Frustrating spins 1/2 and 5/2 on an 8-site fragment of the triangular lattice

Sites 1, 8 have spin s = 5/2; sites 2…7 have spin s = 1/2. H = Σ J Sᵢ·Sⱼ over 11 bonds:
J = 1 on 1–4, 2–3, 3–4, 3–5, 4–6, 5–6, 5–8, 6–7
J = x on 1–3, 4–5, 6–8
As x rises from 0, bound the first point x* at which the ground state's total spin changes.

Bounds are rounded outwards (lower ones down, upper ones up), and the intercepts and slopes of the states' lines are rounded up. Percentages come from the printed bounds.

Write H = A + xB. For x ≤ 0, Lieb–Mattis applies to the sublattices {1,3,6,8} and {2,4,5,7}, of spins 2×5/2 + 2×1/2 = 6 and 4×1/2 = 2, so S = 4. Let E be the lowest energy with S = 4, and F that of the other 8 sectors. Certified diagonalization (<0.1 s) gives, at x = 0:
S | multiplets | energy ≥ | slope ⟨B⟩ ≤
0 | 20 | −5.172 | 0.040
1 | 50 | −5.207 | 0.293
2 | 62 | −5.270 | 0.726
3 | 63 | −5.352 | 1.256
4 | 57 | −5.446 | 1.832
5 | 42 | −4.785 | 2.162
6 | 22 | −4.019 | 2.584
7 | 7 | −0.215 | 2.631
The one sector left out has energy ≥ 3.999.

Split B into solvable pieces:
  S₁·S₃ ≥ −(1/2)×(5/2 + 1) = −1.75; likewise S₆·S₈
  S₄·S₅ ≥ −(1/2)×(1/2 + 1) = −0.75
So B ≥ −2×1.75 − 0.75 = −4.25. By Weyl, F ≥ −5.352 − 4.25x while E's state at x = 0 gives E ≤ −5.445 + 1.832x, so x* ≥ 0.093/6.082 ≥ 0.0152.

E and F are concave, so they lie above their chords and below their states' lines ⟨A⟩ + x⟨B⟩. The spin holds while one of E's lines is under F's chords, and has changed once one of F's lines is under E's chords. A coarse scan first finds the spin changed at x = 0.5, so start there.
x = 0.5: E ≥ −5.447 with line −4.321 − 2.251x, and F ≥ −5.991 (S = 0) with line −4.571 − 2.839x.
  −5.445 + 1.832x minus F's chord is −0.093 at 0 and 1.462 at 0.5, so x* ≥ 0.5×0.093/1.555 ≥ 0.029.
  −4.571 − 2.839x minus E's chord is 0.875 at 0 and −0.5435 at 0.5, so x* ≤ 0.5×0.875/1.4185 ≤ 0.31.
x = 0.2: E ≥ −5.177 with line −5.308 + 0.658x, and F ≥ −5.315 (S = 0) with line −5.023 − 1.451x.
  −5.445 + 1.832x minus F's chord is −0.093 at 0 and 0.2364 at 0.2, so x* ≥ 0.2×0.093/0.3294 ≥ 0.056.
  −5.023 − 1.451x minus E's chord is 0.423 at 0 and −0.1362 at 0.2, so x* ≤ 0.2×0.423/0.5592 ≤ 0.152.
x = 0.1: E ≥ −5.283 with line −5.421 + 1.392x, and F ≥ −5.255 (S = 3) with line −5.318 + 0.647x.
  [0, 0.1] is safe: at worst, at 0.1, −5.281 < −5.255.
  −5.421 + 1.392x minus F's chord is −0.0268 at 0.1 and 0.1724 at 0.2, so x* ≥ 0.1 + 0.1×0.0268/0.1992 ≥ 0.113.
  −5.023 − 1.451x minus E's chord is 0.1149 at 0.1 and −0.1362 at 0.2, so x* ≤ 0.1 + 0.1×0.1149/0.2511 ≤ 0.146.
x = 0.13: E ≥ −5.244 with line −5.399 + 1.208x, and F ≥ −5.239 (S = 3) with line −5.292 + 0.415x.
  [0.1, 0.13] is safe: at worst, at 0.13, −5.241 < −5.239.
  −5.399 + 1.208x minus F's chord is −0.00296 at 0.13 and 0.1576 at 0.2, so x* ≥ 0.13 + 0.07×0.00296/0.16056 ≥ 0.1312.
  −5.292 + 0.415x minus E's chord is 0.00595 at 0.13 and −0.032 at 0.2, so x* ≤ 0.13 + 0.07×0.00595/0.03795 ≤ 0.1410.
x = 0.145: E ≥ −5.2257 with line −5.3857 + 1.1044x, and F ≥ −5.245 (S = 0) with line −5.0919 − 1.0554x.
  −5.3857 + 1.1044x minus F's chord is −0.003128 at 0.13 and 0.019438 at 0.145, so x* ≥ 0.13 + 0.015×0.003128/0.022566 ≥ 0.1320.
  −5.0919 − 1.0554x minus E's chord is 0.014898 at 0.13 and −0.019233 at 0.145, so x* ≤ 0.13 + 0.015×0.014898/0.034131 ≤ 0.1366.
x = 0.135: E ≥ −5.2371 with line −5.3955 + 1.174x, and F ≥ −5.2362 (S = 3) with line −5.2866 + 0.3741x.
  [0.13, 0.135] is safe: at worst, at 0.135, −5.2370 < −5.2362.
  −5.3955 + 1.174x minus F's chord is −0.00081 at 0.135 and 0.01973 at 0.145, so x* ≥ 0.135 + 0.01×0.00081/0.02054 ≥ 0.1353.
  −5.0919 − 1.0554x minus E's chord is 0.002721 at 0.135 and −0.019233 at 0.145, so x* ≤ 0.135 + 0.01×0.002721/0.021954 ≤ 0.1363.
x = 0.1367: E ≥ −5.2351 with line −5.3939 + 1.1624x, and F ≥ −5.2365 (S = 0) with line −5.1007 − 0.9931x.
  −5.3955 + 1.174x minus F's chord is −0.00081 at 0.135 and 0.0014858 at 0.1367, so x* ≥ 0.135 + 0.0017×0.00081/0.0022958 ≥ 0.1355.
  −5.1007 − 0.9931x minus E's chord is 0.0023315 at 0.135 and −0.00135677 at 0.1367, so x* ≤ 0.135 + 0.0017×0.0023315/0.00368827 ≤ 0.1361.

So 0.1355 ≤ x* ≤ 0.1361. The width is 0.44% of the lower end, and Weyl's bound reached 11% of that end. To first order in x, S = 0 would cross at (−5.172 + 5.446)/(1.832 − 0.04) ≈ 0.153. Classical spins start to cant near 0.155. Further diagonalization finds a ground state with S = 0 at x = 0.137, 0.5, 1, 1.5, 2, 3, 5 and 10.